TE gap above band 1 of a square photonic crystal of square holes, with plane group p4mm

Light in the plane of an infinite crystal obeys −∇·(∇H/ε) = (2πν)² H, for the field perpendicular to the plane, where ν is 1 over the vacuum wavelength. The cell is spanned by perpendicular vectors of length 1. With centres in fractional coordinates, ε = 1 in a square of side 0.82 (parallel to the axes) centred at (1/2, 1/2); and ε = 12 elsewhere. Bound max ν₁(k) and min ν₂(k) over the Brillouin zone.

Bounds, including that on |k|, are rounded outwards (lower ones down, upper ones up). So are the percentages that bound gap/midgap, which come from the printed bounds on ν.

Wave vectors are listed in the reciprocal basis, so exp(2πi G·r) is periodic for integers G = (h, j), and |G|² = h² + j². The squares fill f = 0.82² ≈ 0.6724 of the cell. So 1/ε has mean 0.6997 and Fourier coefficients (11/12) × f F S, where F is the product of sin x/x at x = π × side × each Cartesian component of G, and S is the mean of exp(−2πi G·r) over the centres. These are the first few, with each entry calculated from unrounded values:

G | G² | F | S | coefficient
(1, 0) | 1 | 0.208 | −1 | −0.1282
(1, 1) | 2 | 0.043 | 1 | 0.0267
(2, 0) | 4 | −0.176 | 1 | −0.1082
(2, 1) | 5 | −0.037 | −1 | 0.0225
(2, 2) | 8 | 0.031 | 1 | 0.0190
(3, 0) | 9 | 0.128 | −1 | −0.0791
(3, 1) | 10 | 0.027 | 1 | 0.0165

Write [g] for a function's matrix in the kept plane waves. Ritz's method, with [1/ε], gives upper bounds. By Cauchy–Schwarz, multiplication by a positive g is at least the operator that is [1/g]⁻¹ on those waves and 0 on the rest. Apply that to g = 1/ε − 1/c, with a constant c > 12. The omitted waves then decouple and see ε = c. So replacing [1/ε] by 1/c + [1/g]⁻¹ gives lower bounds, so long as each omitted wave has |k + G|² ≥ cν².

For example, at k = (1/2, 0) keep the two waves with |k + G|² = 0.25, the next having 1.25. The better standing wave puts 0.6724 − 0.1399 of its squared gradient in the squares, so its Ritz value is ν² ≈ 0.25×(0.5325/1 + 0.4675/12), and ν₁ ≤ 0.378. For ν = 0.186, c ≈ 36.13, and the replacement's smaller eigenvalue is 1/c + 1/(0.5325×1.0285 + 0.4675×17.968) ≈ 0.1394, at least ν²/|k|² ≈ 0.1384. So ν₁ ≥ 0.186 there.

Symmetry and time reversal leave 1/8 of the zone, a triangle with corners Γ = (0, 0), X = (1/2, 0) and M = (1/2, 1/2). There |k| ≤ 0.708, so c = (least omitted |G| − 0.708)²/0.6², rounded down, serves up to ν = 0.6. The usual inverse rule, [ε]⁻¹, is the limit c → ∞, which has no such guarantee. Where a coarse search puts the edges:

waves | next G² | c | ν₁ at M | ν₂ at X | ν₂ by the inverse rule | time
21 | 8 | 12.4 | [0.250, 0.492] | [0.278, 0.448] | 0.387 | 4 ms
61 | 20 | 39.3 | [0.300, 0.371] | [0.387, 0.442] | 0.395 | 5 ms
193 | 64 | 147 | [0.305, 0.329] | [0.404, 0.432] | 0.406 | 29 ms
593 | 193 | 482 | [0.306, 0.319] | [0.409, 0.425] | 0.410 | 0.4 s

With 593 waves, the symmetry points and corners have:

k | vacuum ν² | ν₁ | ν₂
Γ | 0, 1 (×4) | [0.000, 0.001] | [0.568, 0.583]
X | 1/4 (×2) | [0.211, 0.221] | [0.409, 0.425]
M | 1/2 (×4) | [0.306, 0.319] | [0.476, 0.507]

The quadratic form is convex in k. So on a triangle, the top Ritz value in the centre's lowest state is greatest at a corner, and bounds ν₁ from above. Five triangles give ν₁ ≤ 0.340:

corners | its ν there
Γ, X, (1/4, 1/4) | 0.178, 0.321, 0.226
(1/4, 1/4), X, (1/2, 1/4) | 0.266, 0.267, 0.289
(1/4, 1/4), (1/2, 1/4), (3/8, 3/8) | 0.232, 0.302, 0.291
(3/8, 3/8), (1/2, 1/4), (1/2, 3/8) | 0.301, 0.280, 0.308
(3/8, 3/8), (1/2, 3/8), M | 0.303, 0.310, 0.340

For ν₂, take the lower-bound form, replace it by its tangent in k at the centre, and add a large penalty, of rank one, on its own lowest state there. The least eigenvalue is then at most ν₂², and concave in k, so it's least at a corner. Five triangles give ν₂ ≥ 0.382:

corners | its ν there
Γ, (1/4, 0), (1/4, 1/4) | 0.544, 0.469, 0.459
(1/4, 0), (3/8, 1/8), (1/4, 1/4) | 0.470, 0.429, 0.473
(1/4, 0), X, (3/8, 1/8) | 0.461, 0.382, 0.433
(1/4, 1/4), X, (1/2, 1/4) | 0.460, 0.382, 0.415
(1/4, 1/4), (1/2, 1/4), M | 0.452, 0.416, 0.437

Now bisect the worst cell repeatedly, each half keeping its parent's bound if that is better.

triangles | max ν₁ ≤ | min ν₂ ≥ | gap/midgap ≥ | time
1 + 1 | 0.457 | 0.278 | not proved | 0.3 s
5 + 5 | 0.340 | 0.382 | 11.6% | 1.7 s
20 + 20 | 0.319 | 0.409 | 24.7% | 7.4 s

So 0.319 < ν < 0.409 has no TE mode. Conversely ν₁ ≥ 0.306 at M and ν₂ ≤ 0.425 at X, which encloses both edges and limits the ratio to 32.6%. Before rounding, the cutoff's uncertainty in those two levels makes up nearly all of the enclosures' combined width. Those two Ritz states hold 85% and 17% of their electric energy where ε = 12.

With 293 waves and other sizes:

side | max ν₁ | min ν₂
0.7 | [0.254, 0.265] | [0.309, 0.330]
0.78 | [0.284, 0.299] | [0.372, 0.397]
0.86 | [0.334, 0.361] | [0.437, 0.454]
0.94 | [0.445, 0.577] | [0.478, 0.486]

Raising ε anywhere lowers every frequency, so 0.361 < ν < 0.372 stays free of TE modes even if each side errs independently by up to 0.04.